Two bosons on a ring with a barrier

Two bosons (ħ = m = 1) move in the continuum on a ring of circumference 6, with −3 ≤ x ≤ 3, in the potential v(x) = 0.5χ[−0.5, 0.5], where χ is 1 on its interval and 0 elsewhere. They have the Gaussian repulsion w(r) = 0.5 exp(−r²) along the chord r = (6/π)|sin(πΔx/6)|. E is the lowest level without flux. What does a flux Φ of half a quantum do?

Bounds, including those on w and one-particle levels, are rounded outwards (lower ones down, upper ones up). Tabulated gaps come from the printed numbers.

The lowest one-particle levels are:
Φ | orbital | free wavenumber | energy to first order in v | certified at least
0 | 1 | 0 | 0 + 0.083 | 0.060
0 | 2, 3 | ±(1/3)π | 0.548 + 0.083 ± 0.069 | 0.561, 0.703
½ | 1, 2 | ±(1/6)π | 0.137 + 0.083 ± 0.080 | 0.140, 0.275
Dropping w gives E ≥ 2 × 0.060 = 0.120, and w ≥ w(6/π) ≥ 0.013 raises that to 0.133.

A preliminary trial state gives E ≤ 0.28. Bazley's inequality w ≥ P[P(w + c)⁻¹P]⁻¹P − c holds for any projection P and shift c > 0. If P keeps the orbital products with energy under the cutoff 0.28 + c, all others stay at or above 0.28, and a finite matrix gives the bound. For the orbitals (1,1) alone, ⟨w⟩ ≈ 0.174 would become 1/2.360 − 0.3 ≈ 0.124 at c = 0.3. The cutoff 0.58 keeps one state and gives 0.244. The final trial state's main configurations in the first eight orbitals have these uncertified weights.
orbitals | energy | in that matrix's lowest state | in the final trial state
(1,1) | 2 × 0.060 = 0.120 | 1.0000 | 0.9796
(2,2) | 2 × 0.561 = 1.122 | left out | 0.0111
(3,3) | 2 × 0.703 = 1.406 | left out | 0.0050
(1,3) | 0.060 + 0.703 = 0.763 | left out | 0.0041
all others | – | under 0.0005 | 0.0002

Rayleigh–Ritz gives upper bounds, and gaps are relative to w's effect, 0.152.
c | cutoff | states | lower | upper | gap | time
0.3 | 0.58 | 1 | 0.244 | 0.295 | 34% | 40 ms
0.7 | 0.98 | 3 | 0.264 | 0.292 | 18% | 40 ms
3 | 3.28 | 12 | 0.27187 | 0.27258 | 0.47% | 40 ms
10 | 10.28 | 34 | 0.2720940 | 0.2720977 | 0.0024% | 50 ms
At the fixed cutoff 3.28, c = 0.15 gives 0.26551, c = 1.5 gives 0.27125, c = 3 gives 0.27187 and c = 3.3 gives only the omitted states' 3.28 − 3.3 = −0.02. Altogether 0.2720940 ≤ E ≤ 0.2720977. Even without w, the enclosures of the orbital energies would leave a gap of 2.6×10⁻⁶.

The same method encloses the other state.
state | bound without w | main orbitals and weight | lower | upper | minus E
lowest level at Φ = ½ | 0.280 | (1,1), 92% | 0.4671705 | 0.4671748 | [0.1950728, 0.1950808]
The flux raises the ground state by between 0.1950728 and 0.1950808.

Other repulsions give:
w | ground state at Φ = 0 | at Φ = ½ | shift
0.05 exp(−r²) | [0.13775, 0.13776] | [0.30275, 0.30276] | [0.16499, 0.16501]
0.125 exp(−r²) | [0.16262, 0.16263] | [0.33397, 0.33398] | [0.17134, 0.17136]
0.25 exp(−r²) | [0.20178, 0.20179] | [0.38261, 0.38262] | [0.18082, 0.18084]
0.75 exp(−r²) | [0.33295, 0.33296] | [0.53625, 0.53627] | [0.20329, 0.20332]